Handy–Bessis bounds for a linear rotor in the potential 30 cos³θ + 2 cos⁴θ, with M = 0

A linear rigid rotor at an angle θ to a field has H = J² + V, with V = 30 cos³θ + 2 cos⁴θ, in units of its rotational constant. Its angular momentum about the field is M = 0, and J is not truncated. Bound the lowest level of this sector, E₀.

Bounds, including derived ones, are rounded outwards (lower ones down, upper ones up). Widths and widening factors come from the printed numbers.

Let z = cos θ, with a prime for d/dz. The lowest state has no node, so μₜ = ∫zᵗψ dz are the moments of a positive measure. For a test function h, (H − E)h = R with
  R = (z² − 1)h″ + 2zh′ + (2z⁴ + 30z³ − E)h.
At E = E₀, ∫Rψ dz = 0. Taking h = zᵗ gives
  2μₜ₊₄ + 30μₜ₊₃ + [t(t + 1) − E]μₜ − t(t − 1)μₜ₋₂ = 0
With μ₀ = 1, in terms of E, μ₁, μ₂ and μ₃,
  μ₄ = 0.5E − 15μ₃
  μ₅ = −7.5E − μ₁ + 0.5Eμ₁ + 225μ₃
  μ₆ = 1 + 112.5E + 15μ₁ − 7.5Eμ₁ − 3μ₂ + 0.5Eμ₂ − 3375μ₃
  μ₇ = −15 − 1687.5E − 222μ₁ + 112.5Eμ₁ + 45μ₂ − 7.5Eμ₂ + 50619μ₃ + 0.5Eμ₃

Their Hankel matrix must be positive, also when weighted by 1 − z². For instance,
  μ₂μ₄ − μ₃² = 0.5Eμ₂ − 15μ₂μ₃ − μ₃² ≥ 0
  μ₄μ₆ − μ₅² = 0.5E − 7.5Eμ₁ + 3.75E²μ₁ − 1.5Eμ₂ + 0.25E²μ₂ − 15μ₃ − μ₁² + Eμ₁² − 0.25E²μ₁² + 225μ₁μ₃ − 112.5Eμ₁μ₃ + 45μ₂μ₃ − 7.5Eμ₂μ₃ ≥ 0
Where that fails, some h has R > 0, which the integral above forbids at E₀. At E = −19,
  h = z⁴ + z³ + 0.3z² + 0.1z + 0.13
  h′ = 4z³ + 3z² + 0.6z + 0.1
  h″ = 12z² + 6z + 0.6
  R = 2z⁸ + 32z⁷ + 30.6z⁶ + 9.2z⁵ + 42.26z⁴ + 34.9z³ − 4.5z² − 3.9z + 1.87
R is positive for −1 < z < 1. As h > 0 too, the local energy E + R/h exceeds E, and E₀ > −19 (Barta).
At E = −16.81,
  h = z⁸ + z⁷ − 0.7z⁵ + 0.1z⁴ + 0.1z³ + 0.17z² + 0.014z + 0.024
  h′ = 8z⁷ + 7z⁶ − 3.5z⁴ + 0.4z³ + 0.3z² + 0.34z + 0.014
  h″ = 56z⁶ + 42z⁵ − 14z³ + 1.2z² + 0.6z + 0.34
  R = 2z¹² + 32z¹¹ + 30z¹⁰ − 1.4z⁹ + 68.01z⁸ + 76.01z⁷ − 52.66z⁶ − 69.639z⁵ + 4.149z⁴ + 17.601z³ + 2.6777z² − 0.33666z + 0.06344
R is positive for −1 < z < 1, with minimum 0.0025 at z ≈ −0.497. Also h > 0, so E₀ > −16.81.
At E = −13,
  h = −z⁴ + z² + z + 0.35
  h′ = −4z³ + 2z + 1
  h″ = −12z² + 2
  R = −2z⁸ − 30z⁷ + 2z⁶ + 32z⁵ − 2.3z⁴ + 10.5z³ + 31z² + 15z + 2.55
R is positive for −1 < z < 1, with minimum 0.066 at z ≈ −0.802. Here h changes sign at z ≈ −0.569. Kept only where h < 0, so that hR < 0, the test function is a trial state of energy below E, so E₀ < −13.
At E = −16.68,
  h = −z⁸ + z⁶ + z⁵ − 0.3z⁴ + 0.14z³ + 0.13z + 0.0083
  h′ = −8z⁷ + 6z⁵ + 5z⁴ − 1.2z³ + 0.42z² + 0.13
  h″ = −56z⁶ + 30z⁴ + 20z³ − 3.6z² + 0.84z
  R = −2z¹² − 30z¹¹ + 2z¹⁰ + 32z⁹ − 59.28z⁸ − 8.72z⁷ + 118.88z⁶ + 46.94z⁵ − 37.0874z⁴ − 15.7358z³ + 3.6z² + 1.5884z + 0.138444
R is positive for −1 < z < 1, with minimum 5.1×10⁻⁴ at z ≈ −0.940. Here h changes sign at z ≈ −0.0635, so E₀ < −16.68.
The table has the best bounds found as more moments are used, each with an exactly checked h. Diagonalization guides the search for E. The interval's width is relative to the first excitation energy in this sector, E₁ − E₀ ≈ 16.3.

moments up to | matrix size | E₀ | width | seconds
z⁴ | 3 | [−28.1, 32.3] | 3.7 | 0.03
z⁶ | 4 | [−21.5, −2.7] | 1.2 | 0.03
z⁸ | 5 | [−18.4, −14.3] | 0.25 | 0.03
z¹⁰ | 6 | [−17.09, −16.37] | 0.044 | 0.04
z¹² | 7 | [−16.794, −16.700] | 0.0058 | 0.04
z¹⁴ | 8 | [−16.7522, −16.7426] | 5.9×10⁻⁴ | 0.05
z¹⁶ | 9 | [−16.74783, −16.74706] | 4.7×10⁻⁵ | 0.06
z²⁰ | 11 | [−16.7474452, −16.7474423] | 1.8×10⁻⁷ | 0.09

With moments up to z¹⁰: leaving out the matrix weighted by 1 − z² widens the interval to [−42.9, −15.8], by a factor of 38.

E₀ is concave in the coefficient of z³ in V, with slope ⟨z³⟩. The same method gives E₀ ≥ −15.225926 at 28 and E₀ ≥ −18.286184 at 32. The chords to E₀ ≤ −16.7474423 at 30 put ⟨z³⟩ in [−0.7694, −0.7607], and diagonalization gives −0.7652.

Let E* be the lowest level for M = 1. With test functions (1 − z²)^(1/2) h,
  R = (z² − 1)h″ + 4zh′ + (2z⁴ + 30z³ + 2 − E)h
  2μₜ₊₄ + 30μₜ₊₃ + [(t + 1)(t + 2) − E]μₜ − t(t − 1)μₜ₋₂ = 0
  μ₄ = −1 + 0.5E − 15μ₃
  μ₅ = 15 − 7.5E − 3μ₁ + 0.5Eμ₁ + 225μ₃
  μ₆ = −224 + 112.5E + 45μ₁ − 7.5Eμ₁ − 6μ₂ + 0.5Eμ₂ − 3375μ₃
At E = −11,
  h = z⁴ − 0.4z² + 0.23
  h′ = 4z³ − 0.8z
  h″ = 12z² − 0.8
  R = 2z⁸ + 30z⁷ − 0.8z⁶ − 12z⁵ + 41.46z⁴ + 6.9z³ − 21.2z² + 3.79
R is positive for −1 < z < 1, with minimum 0.12 at z ≈ −0.585. Also h > 0, so E* > −11.
At E = −2,
  h = −z⁴ + z³ + 0.5z + 0.1
  h′ = −4z³ + 3z² + 0.5
  h″ = −12z² + 6z
  R = −2z⁸ − 28z⁷ + 30z⁶ + z⁵ − 16.8z⁴ + 25z³ + 12z² − 2z + 0.4
R is positive for −1 < z < 1, with minimum 0.33 at z ≈ 0.0693. Here h changes sign at z ≈ −0.185, so E* < −2.
Moments up to z²⁰ put E* in [−6.3179738, −6.3179693], and E* − E₀ in [10.4294685, 10.4294759].